20 strictly correlated electrons in a Gaussian dot with a dome-shaped core

In the continuous plane, 20 electrons have a density ρ that is the sum of a part ∝ (1 − r²/4) for r < 2, holding 2, and a part ∝ exp(−r²/4), holding 18. Pairs at distance d repel with w = 1/d. V is the least mean repulsion of any plan, a joint distribution of the 20 positions with density ρ.

Bounds on V and on integrals are rounded outwards (lower ones down, upper ones up), and percentages come from the printed numbers unless stated otherwise. The tangent's constant term is rounded down.

For a closed-form bound, project each position stereographically to a unit vector X in three dimensions, with r = 1.3 on the equator. Then 1/d = cc′/|X − X′| for c² = 2.6/(1.69 + r²). By its tangent in |X − X′|² near 1.45², 1/|X − X′| is at least 0.7064 + 0.328 X·X′. The pair sums are squares of Σc and ΣcX less self-terms, and a mean square is at least the squared mean. With ∫ρc ≥ 15.97, ∫ρc² ≤ 13.79 and |∫ρcX| ≥ 0.48, this gives V ≥ ½[0.7064(15.97² − 13.79) + 0.328(0.48² − 13.79)] ≥ 82.9.

Upper bounds. The mean number N(r) within r is 1, 2, … at r = 0.431, 0.618, 0.766, 0.897, 1.02, 1.13, 1.24, 1.35, 1.46, 1.57, 1.69, 1.81, 1.94, 2.10, 2.26, 2.45, 2.68, 2.96, 3.40. Cut ρ into 2000 thin annuli of equal weight, deal them into 100 equally likely configurations, optimize each one's angles and rotate it at random. Placing electrons at N(r) = t, 1 + t, 2 + t, … for 0 < t < 1 gives V ≤ 97.105, the zigzag t, 2 − t, 2 + t, 4 − t, 4 + t, … gives 96.999, and annealing the deal gives 96.933 (10 s).

Lower bounds. Suppose w ≥ g = u(r) + u(r′) + Σ_{l≤L} K_l(r, r′) cos lθ at all radii and mutual angles θ, where each kernel K_l is positive semidefinite. Summed over all pairs and self-pairs, its term is a sum of squared multipole moments, which average at least those of ρ (zero for l > 0). So V ≥ 19∫ρu + ½∬ρρK₀ − ½Σ∫ρK_l(r, r). A semidefinite program finds g in 20 radial splines, and interval arithmetic checks it everywhere, lowering it slightly where needed. Gaps to the best plan are relative to its repulsion:
L | unknowns | V ≥ | gap | time | g at r = r′ = 1.6
0 | 210 | 65.515 | 32% | 3 s | 0.312
1 | 420 | 84.187 | 13% | 7 s | 0.441 + 0.193 cos θ
2 | 630 | 91.377 | 5.7% | 7 s | 0.517 + 0.303 cos θ + 0.099 cos 2θ
3 | 840 | 94.517 | 2.5% | 8 s | 0.567 + 0.378 cos θ + 0.159 cos 2θ + 0.054 cos 3θ
4 | 1050 | 95.931 | 1.0% | 9 s | 0.604 + 0.439 cos θ + 0.209 cos 2θ + 0.094 cos 3θ + 0.032 cos 4θ
6 | 1470 | 96.765 | 0.17% | 17 s | 0.646 + 0.508 cos θ + 0.265 cos 2θ + 0.141 cos 3θ + 0.070 cos 4θ + 0.029 cos 5θ + 0.009 cos 6θ
8 | 1890 | 96.837 | 0.099% | 22 s | 0.659 + 0.529 cos θ + 0.285 cos 2θ + 0.157 cos 3θ + 0.083 cos 4θ + 0.040 cos 5θ + 0.017 cos 6θ + 0.005 cos 7θ + 0.001 cos 8θ
12 | 2730 | 96.838 | 0.098% | 43 s | 0.659 + 0.529 cos θ + 0.284 cos 2θ + 0.156 cos 3θ + 0.083 cos 4θ + 0.040 cos 5θ + 0.017 cos 6θ + 0.005 cos 7θ + 0.001 cos 8θ
Terms of g under 0.0005 in size are left out.

So 96.838 ≤ V ≤ 96.933. What follows is uncertified. In the best plan, multipole fluctuations account for 2% of the unrounded gap (l = 0), 4% (l = 1), 7% (l = 2), 5% (l = 3), 4% (l = 4) and 5% (l = 5). The rest is any other l, w − g on the plan's pairs, and discretization.

The bound's derivative approximates the Kantorovich potential v = δV/δρ; a trap −v would balance the repulsion. The last three columns are averages over the best plan, for an electron at r and for the count within r:
r | N(r) | ρ | v − v(4.2) | r² × outward force | distance to nearest neighbour | count's variance
0.19 | 0.20 | 1.7 | 9.98 | 0.03 | 0.78 | 0.2
0.33 | 0.59 | 1.7 | 9.83 | 0.13 | 0.80 | 0.2
0.72 | 2.67 | 1.5 | 9.06 | 1.37 | 0.79 | 0.4
0.99 | 4.77 | 1.4 | 8.26 | 3.22 | 0.83 | 0.8
1.2 | 6.62 | 1.2 | 7.53 | 5.27 | 0.84 | 0.5
1.5 | 9.36 | 0.96 | 6.41 | 8.56 | 0.93 | 0.8
1.7 | 11.11 | 0.78 | 5.66 | 10.76 | 1.0 | 0.2
2 | 13.38 | 0.53 | 4.58 | 13.72 | 1.1 | 0.7
2.3 | 15.20 | 0.38 | 3.61 | 16.05 | 1.2 | 0.4
2.8 | 17.46 | 0.20 | 2.27 | 18.12 | 1.5 | 0.5
3.7 | 19.41 | 0.047 | 0.630 | 19.56 | 2.1 | 0.2
4.2 | 19.78 | 0.017 | 0 | 19.78 | 2.4 | 0.2

How closely the rounded series for g follow w at r = r′ = 1.6 (rounded and not yet lowered, they can slightly exceed it):
θ | w | L = 1 | L = 2 | L = 4 | L = 12
15° | 2.394 | 0.627 | 0.895 | 1.292 | 1.576
30° | 1.207 | 0.608 | 0.829 | 1.073 | 1.161
45° | 0.817 | 0.577 | 0.731 | 0.816 | 0.816
60° | 0.625 | 0.538 | 0.619 | 0.609 | 0.623
75° | 0.513 | 0.491 | 0.510 | 0.486 | 0.514
90° | 0.442 | 0.441 | 0.418 | 0.427 | 0.442
105° | 0.394 | 0.391 | 0.353 | 0.392 | 0.394
120° | 0.361 | 0.345 | 0.316 | 0.358 | 0.361
150° | 0.324 | 0.274 | 0.304 | 0.312 | 0.323
180° | 0.312 | 0.248 | 0.313 | 0.312 | 0.314

Each program's dual is a relaxed pair distribution. In any plan 20 + 2⟨Σ_{i<j} cos lθ⟩ is a mean square, but these distributions need to keep it nonnegative only for l ≤ L:
l | L = 1 | L = 2 | L = 4 | L = 12 | plan
1 | 0.1 | 0.2 | 0.1 | 0.2 | 0.2
2 | −351 | 0.5 | 0.5 | 0.4 | 0.5
3 | 75 | −337 | 3 | 2.4 | 2.1
4 | 373 | 91 | 1.0 | 5 | 5
5 | −67 | 50 | −264 | 1.1 | 2.7
6 | −304 | 333 | 119 | 16 | 10